Lehmann's and Ritz's bounds from two functions for a quadratic-plus-quartic potential on the line

(a) A particle on the line has H = −d²/dx² + V with V = x⁴/5 − x² (ħ²/2m = 1). E₀ < E₁ < … are its levels among odd states. Enclose E₀ and E₁ with 2 × 2 matrices.
(b) As in (a), with V = x⁴/2 − x².
(c) As in (a), with V = 2x⁴ − x².

Bounds, including those on roots, are rounded outwards (lower ones down, upper ones up). Percentage gaps come from the rounded numbers as printed.

(a) Writing ψ = xf(|x|) makes f a radial function in 3 dimensions, with ∇²f = f″ + 2f′/x and weight x². Below, x stands for |x|.

The harmonic potential V₀ = x² has levels eₙ = 4n + 3. Since
  V − V₀ + 5 = x⁴/5 − 2x² + 5 = (1/5)(x² − 5)² ≥ 0
min–max gives E₂ ≥ 11 − 5 = 6.

Put K = H − 6, and take χ₁ = φ = e^(−x²/2) and χ₂ = x²φ. Then Kχ₁ = (x⁴/5 − 2x² − 3)φ and Kχ₂ = (x⁶/5 − 2x⁴ + x² − 6)φ. Averaging over the normalized φ², ⟨xⁿ⁺²⟩/⟨xⁿ⟩ = (n + 3)/2, so ⟨x²⟩ = 3/2, ⟨x⁴⟩ = 15/4, ⟨x⁶⟩ = 105/8, ⟨x⁸⟩ = 945/16, ⟨x¹⁰⟩ = 10395/32 and ⟨x¹²⟩ = 135135/64. Then
  A₁₁ = (χ₁, Kχ₁) = ⟨x⁴/5 − 2x² − 3⟩ = 3/4 − 3 − 3 = −21/4
  A₁₂ = (χ₁, Kχ₂) = ⟨x⁶/5 − 2x⁴ + x² − 6⟩ = 21/8 − 15/2 + 3/2 − 6 = −75/8
  A₂₂ = (χ₂, Kχ₂) = ⟨x⁸/5 − 2x⁶ + x⁴ − 6x²⟩ = 189/16 − 105/4 + 15/4 − 9 = −315/16
  B₁₁ = (Kχ₁, Kχ₁) = ⟨x⁸/25 − 4x⁶/5 + 14x⁴/5 + 12x² + 9⟩ = 189/80 − 21/2 + 21/2 + 18 + 9 = 2349/80
  B₁₂ = (Kχ₁, Kχ₂) = ⟨x¹⁰/25 − 4x⁸/5 + 18x⁶/5 + 14x⁴/5 + 9x² + 18⟩ = 2079/160 − 189/4 + 189/4 + 21/2 + 27/2 + 18 = 8799/160
  B₂₂ = (Kχ₂, Kχ₂) = ⟨x¹²/25 − 4x¹⁰/5 + 22x⁸/5 − 32x⁶/5 + 25x⁴ − 12x² + 36⟩ = 27027/320 − 2079/8 + 2079/8 − 84 + 375/4 − 18 + 36 = 35907/320
and the overlaps are S = [[1, 3/2], [3/2, 15/4]]. A is negative definite, with determinant 495/32.

Write E = 6 − s. Ritz's det(A + sS) = 0 is 16s² − 120s + 165 = 0, with roots of at least 5.686 and 1.813. Lehmann's det(B + sA) = 0 is 22000s² − 193480s + 384619 = 0, with roots of at most 5.759 and 3.036. The latter is Ritz's method for 1/K on the vectors Kχ, and gives lower bounds on E₀ and E₁, since K has no third negative level.

So 0.241 ≤ E₀ ≤ 0.314 and 2.964 ≤ E₁ ≤ 4.187, gaps of 2.0% and 34% of the numerical spacing. The uncertified numerical values are 0.2855 and 3.8983.

(b) The harmonic potential V₀ = 9x²/4 has levels eₙ = (3/2)(4n + 3). Since
  V − V₀ + 16/3 = x⁴/2 − 13x²/4 + 16/3 = (1/2)(x² − 13/4)² + 5/96 ≥ 0
min–max gives E₂ ≥ 33/2 − 16/3 = 67/6.

Put K = H − 67/6, and take χ₁ = φ = e^(−3x²/4) and χ₂ = x²φ. Then Kχ₁ = (x⁴/2 − 13x²/4 − 20/3)φ and Kχ₂ = (x⁶/2 − 13x⁴/4 − 2x²/3 − 6)φ. Averaging over the normalized φ², ⟨xⁿ⁺²⟩/⟨xⁿ⟩ = (n + 3)/3, so ⟨x²⟩ = 1, ⟨x⁴⟩ = 5/3, ⟨x⁶⟩ = 35/9, ⟨x⁸⟩ = 35/3, ⟨x¹⁰⟩ = 385/9 and ⟨x¹²⟩ = 5005/27. Then
  A₁₁ = (χ₁, Kχ₁) = ⟨x⁴/2 − 13x²/4 − 20/3⟩ = 5/6 − 13/4 − 20/3 = −109/12
  A₁₂ = (χ₁, Kχ₂) = ⟨x⁶/2 − 13x⁴/4 − 2x²/3 − 6⟩ = 35/18 − 65/12 − 2/3 − 6 = −365/36
  A₂₂ = (χ₂, Kχ₂) = ⟨x⁸/2 − 13x⁶/4 − 2x⁴/3 − 6x²⟩ = 35/6 − 455/36 − 10/9 − 6 = −167/12
  B₁₁ = (Kχ₁, Kχ₁) = ⟨x⁸/4 − 13x⁶/4 + 187x⁴/48 + 130x²/3 + 400/9⟩ = 35/12 − 455/36 + 935/144 + 130/3 + 400/9 = 12175/144
  B₁₂ = (Kχ₁, Kχ₂) = ⟨x¹⁰/4 − 13x⁸/4 + 331x⁶/48 + 125x⁴/6 + 431x²/18 + 40⟩ = 385/36 − 455/12 + 11585/432 + 625/18 + 431/18 + 40 = 42449/432
  B₂₂ = (Kχ₂, Kχ₂) = ⟨x¹²/4 − 13x¹⁰/4 + 475x⁸/48 − 5x⁶/3 + 355x⁴/9 + 8x² + 36⟩ = 5005/108 − 5005/36 + 16625/144 − 175/27 + 1775/27 + 8 + 36 = 54443/432
and the overlaps are S = [[1, 1], [1, 5/3]]. A is negative definite, with determinant 15301/648.

Write E = 67/6 − s. Ritz's det(A + sS) = 0 is 432s² − 5688s + 15301 = 0, with roots of at least 9.397 and 3.768. Lehmann's det(B + sA) = 0 is 2203344s² − 30684696s + 93306487 = 0, with roots of at most 9.441 and 4.486.

So 1.725 ≤ E₀ ≤ 1.770 and 6.680 ≤ E₁ ≤ 7.399, gaps of 0.83% and 13% of the numerical spacing. The uncertified numerical values are 1.7445 and 7.1822.

(c) The harmonic potential V₀ = 9x² has levels eₙ = 3(4n + 3). Since
  V − V₀ + 25/2 = 2x⁴ − 10x² + 25/2 = 2(x² − 5/2)² ≥ 0
min–max gives E₂ ≥ 33 − 25/2 = 41/2.

Put K = H − 41/2, and take χ₁ = φ = e^(−3x²/2) and χ₂ = x²φ. Then Kχ₁ = (2x⁴ − 10x² − 23/2)φ and Kχ₂ = (2x⁶ − 10x⁴ + x²/2 − 6)φ. Averaging over the normalized φ², ⟨xⁿ⁺²⟩/⟨xⁿ⟩ = (n + 3)/6, so ⟨x²⟩ = 1/2, ⟨x⁴⟩ = 5/12, ⟨x⁶⟩ = 35/72, ⟨x⁸⟩ = 35/48, ⟨x¹⁰⟩ = 385/288 and ⟨x¹²⟩ = 5005/1728. Then
  A₁₁ = (χ₁, Kχ₁) = ⟨2x⁴ − 10x² − 23/2⟩ = 5/6 − 5 − 23/2 = −47/3
  A₁₂ = (χ₁, Kχ₂) = ⟨2x⁶ − 10x⁴ + x²/2 − 6⟩ = 35/36 − 25/6 + 1/4 − 6 = −161/18
  A₂₂ = (χ₂, Kχ₂) = ⟨2x⁸ − 10x⁶ + x⁴/2 − 6x²⟩ = 35/24 − 175/36 + 5/24 − 3 = −223/36
  B₁₁ = (Kχ₁, Kχ₁) = ⟨4x⁸ − 40x⁶ + 54x⁴ + 230x² + 529/4⟩ = 35/12 − 175/9 + 45/2 + 115 + 529/4 = 2279/9
  B₁₂ = (Kχ₁, Kχ₂) = ⟨4x¹⁰ − 40x⁸ + 78x⁶ + 98x⁴ + 217x²/4 + 69⟩ = 385/72 − 175/6 + 455/12 + 245/6 + 217/8 + 69 = 2719/18
  B₂₂ = (Kχ₂, Kχ₂) = ⟨4x¹² − 40x¹⁰ + 102x⁸ − 34x⁶ + 481x⁴/4 − 6x² + 36⟩ = 5005/432 − 1925/36 + 595/8 − 595/36 + 2405/48 − 3 + 36 = 10699/108
and the overlaps are S = [[1, 1/2], [1/2, 5/12]]. A is negative definite, with determinant 2761/162.

Write E = 41/2 − s. Ritz's det(A + sS) = 0 is 27s² − 612s + 2761 = 0, with roots of at least 16.4504 and 6.2161. Lehmann's det(B + sA) = 0 is 8283s² − 203328s + 1102069 = 0, with roots of at most 16.4685 and 8.0793.

So 4.0315 ≤ E₀ ≤ 4.0496 and 12.4207 ≤ E₁ ≤ 14.2839, gaps of 0.19% and 20% of the numerical spacing. The uncertified numerical values are 4.04110 and 13.41104.